Is there a gap in a four-state chain with the moves 00 ↔ 01 and 10 ↔ 32?

Each site of an infinite chain has the states |0⟩, |1⟩, |2⟩, |3⟩, and H = Σhᵢ, where hᵢ acts on 2 consecutive sites as P₁ + P₂ + 2P₃, with orthogonal projectors on
P₁: |00⟩ + 3|01⟩
P₂: |10⟩ − 2|32⟩
P₃: the span of |11⟩, |20⟩
Bound Δ, the infimum of the positive spectrum over all finite defects and domain walls between zero-energy states.

All bounds are rounded outwards (lower ones down, upper ones up). The percentage width comes from the printed bounds.

The moves conserve the count N(2) − N(3). Up to period 3, the repeating patterns on which no term acts are 2, 3, 03, 12, 13, 023, 033, 122, 123 and 133.

Upper bounds. H maps a finite defect in such patterns only to other shapes and positions of it, and any positive level among these is at least Δ. A search of thousands of defects for low levels gave these examples:
- …222 13 222… and …222 110 222… form a closed class, which stays in place. On it 5H = [[4,−2], [−2,11]]. Here the lowest level is (15 − √65)/10 ≤ 0.6938.
- …333 20 222…, …333 100 222…, …333 101 222… and …333 21 222… form a closed class, which stays in place. On it 10H = [[28,−4,0,0], [−4,3,3,0], [0,3,11,−4], [0,0,−4,8]]. Here the lowest level is at most 0.1196, a root of 125x⁴ − 625x³ + 900x² − 400x + 36.
- …333 03 222…, …333 010 222…, …333 000 222…, …333 001 222… and …333 011 222… form a closed class, which stays in place. On it 10H = [[8,−4,0,0,0], [−4,11,3,0,0], [0,3,2,3,0], [0,0,3,10,3], [0,0,0,3,29]]. Here the lowest level is at most 0.00575063.

On 3 sites, h₁+h₂ splits the strings on which it acts into connected classes:
000 001 010 011 032: [[2,3,3,0,0], [3,10,0,3,0], [3,0,11,0,−4], [0,3,0,29,0], [0,0,−4,0,8]]/10, characteristic polynomial 5000x⁵ − 30000x⁴ + 59600x³ − 47400x² + 12791x − 72, eigenvalues 0.00575, 0.566, 1.04, 1.44, …
002 012 (and 6 more with this spectrum): [[1,3], [3,9]]/10, eigenvalues 0, 1
020 (and 8 more with this spectrum): 2
100 101 320 321: [[3,3,−4,0], [3,11,0,−4], [−4,0,28,0], [0,−4,0,8]]/10, characteristic polynomial 125x⁴ − 625x³ + 900x² − 400x + 36, eigenvalues 0.120, 0.589, 1.43, 2.86
110 132: [[11,−2], [−2,4]]/5, characteristic polynomial 5x² − 15x + 8, eigenvalues (15 − √65)/10, (15 + √65)/10
111: 4
200 201: [[21,3], [3,29]]/10, eigenvalues 2, 3

Lower bounds. Let εₘ be the least nonzero level of m consecutive terms with open ends. Terms more than 1 apart commute, so their products are ≥ 0, and ‖h‖ ≤ 2. Squaring the block and adding its translates, as Knabe did, then gives Δ ≥ (mεₘ − 2)/(m − 1), which no length below makes positive. More flexibly, a semidefinite program makes Σᵢⱼhᵢhⱼ/(m − |i − j|) − γΣhᵢ/m + Y⊗1 − 1⊗Y ≥ 0 on the block, where Y acts on the excited states of m − 1 terms, within each class of strings that they connect. Over all translates Y cancels and only distant products are missing, so H² ≥ γH and Δ ≥ γ.
m | largest matrix | εₘ ≥ | in the class of | unknowns in Y | γ | seconds
2 | 5 | 0.00575 | 000 | 4 | fails (≈ −0.53) | 0.03
3 | 12 | 0.00575 | 0002 | 48 | fails (≈ −0.0025) | 0.09
4 | 29 | 0.00575 | 00021 | 350 | 0.00575061 | 2
5 | 70 | 0.00575 | 000210 | – | not run | 0.4

What mattered at m = 4. Each version of that inequality is limited by a worst block state (uncertified), whose products at distance 0, 1, … add up to about the best γ, in units of its energy. With Y = 0 it has 31, 29, 27, 13% of its energy on successive terms (averaged over degenerate states), whereas Y forces equal shares.
version | % of its energy in the leading parts of h | products by distance | γ
Y = 0 | P₁: 67, P₃: 33, the rest: <1 | 1.334, −1.764, ≈0, ≈0 | none
no products beyond distance 1 | P₁: 38, P₂: 36, P₃: 26 | 1.263, −1.304 | none
full | P₁: 71, P₃: 29, the rest: <1 | 1.2925, −1.2867, ≈0, ≈0 | 0.00575061

So 0.00575061 ≤ Δ ≤ 0.00575063, a width of under 0.001% of the upper bound.